Weighted cluster bounds for the infinite-U Hubbard model on a chain with four-rings and five sites per cell at n = 1/2

Spin-½ electrons move on an infinite one-dimensional lattice with sites A, B, C, D and E in each cell, and the operators c are projected so that no site is doubly occupied. Each cell's bonds, with the far end's cell offset in brackets, are of two types:
  α: A–B, A–E, B–D, D–E
  β: B–C, C–E, B–C(1), E–C(1)
Coordination numbers are 2 for A and D, and 4 for B, C and E.

  H = −Σ_bonds t T_ij,

with T_ij = Σ_σ (c†_iσ c_jσ + h.c.) and n_i = n_i↑ + n_i↓. Here t = 1. There are n = 1/2 electrons per site, or 5/2 per cell, and e is the ground-state energy per site. How well do clusters of 2 to 10 sites bound e from below?

Bounds are rounded outwards (lower ones down, upper ones up). Unless stated otherwise, gaps and percentages come from the printed numbers.

Single bonds. First write H as a sum of two-site operators h.
  α, 4 per cell (1 = A, 2 = B): h = −T_12. With N = 0 to 2 electrons the lowest levels are 0, −1 and 0.
  β, 4 per cell (1 = B, 2 = C): the same h as α.
The minima add, so e ≥ [4 × (−1) + 4 × (−1)]/5 = −1.6000.

Upper bounds come from trial states. Uncorrelated sites, filled at random, have energy 0. A Fermi sea with one fixed spin direction on each site (a net spin of 0.25 per site) gives e ≤ −0.5562. Matrix-product states of bond dimension 16 and 40 give e ≤ −0.7911 and −0.7941. A gap is the distance from a lower bound to −0.7941, relative to the energy 0.7941 gained over the uncorrelated sites.

Anderson's clusters. Averaging a ground state over the lattice's symmetries keeps its energy and gives equivalent terms equal means. The equivalent sites are A ~ D and B ~ E. So if a cluster operator h has the same total coefficient, for each type of term, as one cell of H − μ Σ n_i, then 5e − 2.5μ = ⟨h⟩, which is at least the lowest level λ of h over all sectors of particle number and Sᶻ. Each bound has its own best μ, and a cluster's means refer to a mixture of the lowest states of h with the right density. The table gives the lower bound on e when each total is shared equally, and when the shares are optimized. Sites are named by position, so B1 is site B of cell 1.
row | sites | shape | bonds | largest sector | equal weights | optimized | gap | seconds
(a) | A0 B0 C0 | path | 1α 1β | 6 | −1.1314 | −1.1314 | 42% | <0.1
(b) | A0 B0 C0 E0 | 4-ring | 2α 2β | 12 | −1.1314 | −1.1314 | 42% | <0.1
(c) | A0 B0 C0 D0 E0 | three 4-rings | 4α 2β | 30 | −0.9666 | −0.9666 | 22% | <0.1
(d) | A0 B0 C0 D0 E0 C1 | six 4-rings | 4α 4β | 90 | −0.8299 | −0.8299 | 4.5% | <0.1
(e) | A0 B0 C0 D0 E0 B1 C1 | six 4-rings, one dangling site | 4α 5β | 210 | −0.8790 | −0.8234 | 3.7% | 0.2
(f) | A0 B0 D0 E0 A1 B1 C1 E1 | four 4-rings | 6α 4β | 560 | −0.9452 | −0.9029 | 14% | 0.3
(g) | A0 B0 C0 D0 E0 B1 C1 E1 | six 4-rings, two dangling sites | 4α 6β | 560 | −0.8882 | −0.8194 | 3.2% | 0.4
(h) | A0 B0 D0 E0 A1 B1 C1 D1 E1 | six 4-rings | 8α 4β | 1680 | −0.8810 | −0.8810 | 11% | 0.4
(i) | A0 B0 C0 D0 E0 A1 B1 C1 E1 | seven 4-rings | 6α 6β | 1680 | −0.8935 | −0.8185 | 3.1% | 0.9
(j) | A0 B0 C0 D0 E0 A1 B1 C1 D1 E1 | nine 4-rings | 8α 6β | 4200 | −0.8555 | −0.8160 | 2.8% | 2
With equal weights (e), (f), (g), (h), (i) and (j) each lose to some smaller cluster. Optimized, (e) with 7 sites beats every equal-weight row.

Number the sites as listed, from 1. Row (i) has bonds α 12 15 24 45 67 69, β 23 28 35 58 78 89. In its certificate, at μ = 0.44, h is the sum over rows of the coefficient times the average of the operators.
operators | equal share | mean at equal shares (uncertified) | optimized coefficient, rounded
T_ij on α bonds, total −4:
  T_12, T_15, T_24, T_45 | 2/3 | 0.53 | −3.96
  T_67, T_69 | 1/3 | 0.70 | −0.04
T_ij on β bonds, total −4:
  T_23, T_35 | 1/3 | 0.62 | −1.7
  T_28, T_58 | 1/3 | 0.35 | −2.01
  T_78, T_89 | 1/3 | 0.63 | −0.29
n_i on A and D, total −0.88:
  n_1, n_4 | 2/3 | 0.54 | −0.89
  n_6 | 1/3 | 0.52 | 0.01
n_i on B and E, total −0.88:
  n_2, n_5 | 1/2 | 0.46 | −0.88
  n_7, n_9 | 1/2 | 0.52 | 0
n_i on C, total −0.44:
  n_3 | 1/2 | 0.41 | −0.28
  n_8 | 1/2 | 0.49 | −0.16
With 0, 1, 2, … electrons the lowest levels are about 0.00, −3.11, −5.07, −5.173, −5.194, −5.191, −5.172, −5.03, −4.54, −2.20. The proved minimum gives e ≥ [−5.1941 + 0.44 × 2.5]/5 ≥ −0.8189. A separate certificate, not shown, has less rounded coefficients, and its own minimum over all particle numbers gives −0.8185. Equal weights let ⟨T_78⟩ exceed ⟨T_28⟩ by 0.28, and the optimum brings both to about 0.50.

Reweighting (i) gains 0.0750, or 75% of its gap at equal weights. By the unrounded bounds of separate runs, reweighting only T_ij gives 57% of that gain and only n_i gives 8%.

The gap 0.0244 of (i) splits among the terms of H by the difference of their uncertified means:
term | coefficient per site | mean in the bound | in the best trial state | part of the gap
T_ij on α bonds | −0.8 | 0.5209 | 0.5258 | −0.004
T_ij on β bonds | −0.8 | 0.5022 | 0.4669 | 0.028

Result: −0.8160 ≤ e ≤ −0.7941, a gap of 2.8%. The lower bound comes from row (j), by a separate certificate that is not shown. The best mean-field energy found, −0.5562, is too high by 0.2379 to 0.2598.